Free energy of a sixteen-vertex model on the square lattice

Each edge of the infinite square lattice is empty (0) or carries a bond (1). A vertex has Boltzmann weight 1 with one bond; 3 with two bonds at a right angle; and is otherwise forbidden. Bound κ = lim Z^(1/N), where Z sums these weights on a rectangle of N vertices, with the outgoing edges free. The free energy per vertex is −kT ln κ.

Bounds are rounded outwards (lower ones down, upper ones up), and the gaps between them come from the printed numbers.

Let λₙ and μₙ be the growth factors of Z per row on an open strip and on a cylinder, with rows of n vertices. Building Z column by column instead uses a matrix S that is symmetric, because the weights are mirror symmetric. Rayleigh's principle for S, with half of a strip as trial vector, gives κ^(n−m) ≥ λₙ/λₘ for even m < n, and tr Sⁿ gives κⁿ ≤ μₙ for even n (Calkin–Wilf).

Each growth factor is the top eigenvalue of a transfer matrix T, in which a row stands for the n edges that lead to the next. Rows equivalent under spatial symmetry form one class. Entry (i, j) sums the weights of all rows of class j that can follow one of class i. Rows that are forbidden, or that nothing can follow, are left out.

With no vertices a row is one free edge, so λ₀ = 2.
Strip of 1, on 0, 1: T = [2 7; 7 0], so λ₁ = 1 + 5√2 ≈ 8.0711.
Strip of 2, on 00, 01, 11: T = [2 14 25; 7 25 0; 25 0 0] has the characteristic factor x³ − 27x² − 673x + 15625, so λ₂ ≈ 33.061.
Cylinder of 2, joined both ways round, on 00, 01, 11: T = [2 12 19; 6 19 0; 19 0 0] has the characteristic factor x³ − 21x² − 395x + 6859, so μ₂ ≈ 26.057.
Strip of 3, on 000, 001, 010, 011, 101, 111: T = [2 14 7 50 24 88; 7 24 25 88 0 0; 7 50 0 0 88 0; 25 88 0 0 0 0; 24 0 88 0 0 0; 88 0 0 0 0 0] maps (44, 38, 38, 33, 33, 29) to (5880, 5074, 5112, 4444, 4400, 3872), so 4400/33 ≤ λ₃ ≤ 4444/33. Numerically, λ₃ ≈ 133.91.
Cylinder of 3, on 000, 001, 011, 111: T = [0 3 18 28; 1 12 28 0; 6 28 0 0; 28 0 0 0] maps (11, 10, 9, 8) to (416, 383, 346, 308), so 416/11 ≤ μ₃ ≤ 308/8. Numerically, μ₃ ≈ 38.287.
Strip of 4, on 0000, 0001, 0010, 0011, 0101, 0110, 0111, 1001, 1011, 1111: T = [2 14 14 50 48 25 176 25 174 313; 7 25 49 87 87 88 313 0 0 0; 7 49 25 88 88 0 0 87 313 0; 25 87 88 313 0 0 0 0 0 0; 24 87 88 0 313 0 0 0 0 0; 25 176 0 0 0 0 0 313 0 0; 88 313 0 0 0 0 0 0 0 0; 25 0 174 0 0 313 0 0 0 0; 87 0 313 0 0 0 0 0 0 0; 313 0 0 0 0 0 0 0 0 0] maps (9, 8, 8, 7, 7, 7, 6, 7, 6, 5) to (4943, 4367, 4374, 3816, 3807, 3824, 3296, 3808, 3287, 2817), so 3807/7 ≤ λ₄ ≤ 2817/5. Numerically, λ₄ ≈ 547.00.
Cylinder of 4, on 0000, 0001, 0011, 0101, 0111, 1111: T = [2 24 76 36 240 199; 6 56 120 60 199 0; 19 120 199 0 0 0; 18 120 0 199 0 0; 60 199 0 0 0 0; 199 0 0 0 0 0] maps (22, 19, 16, 16, 14, 12) to (8040, 6862, 5882, 5860, 5101, 4378), so 6862/19 ≤ μ₄ ≤ 5882/16. Numerically, μ₄ ≈ 364.44.

Each eigenvalue lies between a Rayleigh quotient and the largest ratio (Tv)ᵢ/vᵢ of a positive vector (Collatz–Wielandt), and what follows uses those enclosures unrounded, or the exact values. The table skips some odd n, takes the best m, and gives the least gap so far in ln κ over the estimated entropy, Δ ≈ 0.60 per vertex.
n | m | κ ≥ | κ ≤ | gap/Δ | time
1 | 0 | 4.0355 | – | – | <0.01 s
2 | 0 | 4.0657 | 5.1047 | 38% | <0.01 s
3 | 0 | 4.0605 | – | 38% | <0.01 s
4 | 2 | 4.0675 | 4.3693 | 12% | <0.01 s
5 | 0 | 4.0650 | – | 12% | <0.01 s
6 | 4 | 4.0686 | 4.1885 | 4.8% | <0.01 s
8 | 6 | 4.0691 | 4.1223 | 2.2% | <0.01 s
10 | 8 | 4.0695 | 4.0944 | 1.0% | <0.01 s
12 | 10 | 4.0697 | 4.0818 | 0.49% | 0.03 s
14 | 12 | 4.0698 | 4.0758 | 0.25% | 0.1 s
16 | 14 | 4.0698 | 4.0730 | 0.13% | 0.7 s

Parity matters here: λ₂/λ₁ = 4.096 exceeds κ and μ₃^(1/3) = 3.370 is below κ. The trial vector may also weight the states 0, 1 along each side of the strip: (7, 6) lifts √(λ₂/λ₀) from 4.0657 to 4.0699, and (7, 6) lifts √(λ₄/λ₂) from 4.0675 to 4.0699.

Altogether 4.0699 ≤ κ ≤ 4.0730, so 1.40361 ≤ ln κ ≤ 1.40438. With all weights raised to the powers 1 ∓ 0.1, μ₁₆ gives κ ≤ 3.7662 and κ ≤ 4.4169. As ln κ is convex in that power, chords to κ ≥ 4.0699 bound its slope, the mean log weight per vertex: 0.775 ≤ ⟨ln w⟩ ≤ 0.819. So the entropy has 0.584 ≤ ln κ − ⟨ln w⟩ ≤ 0.630.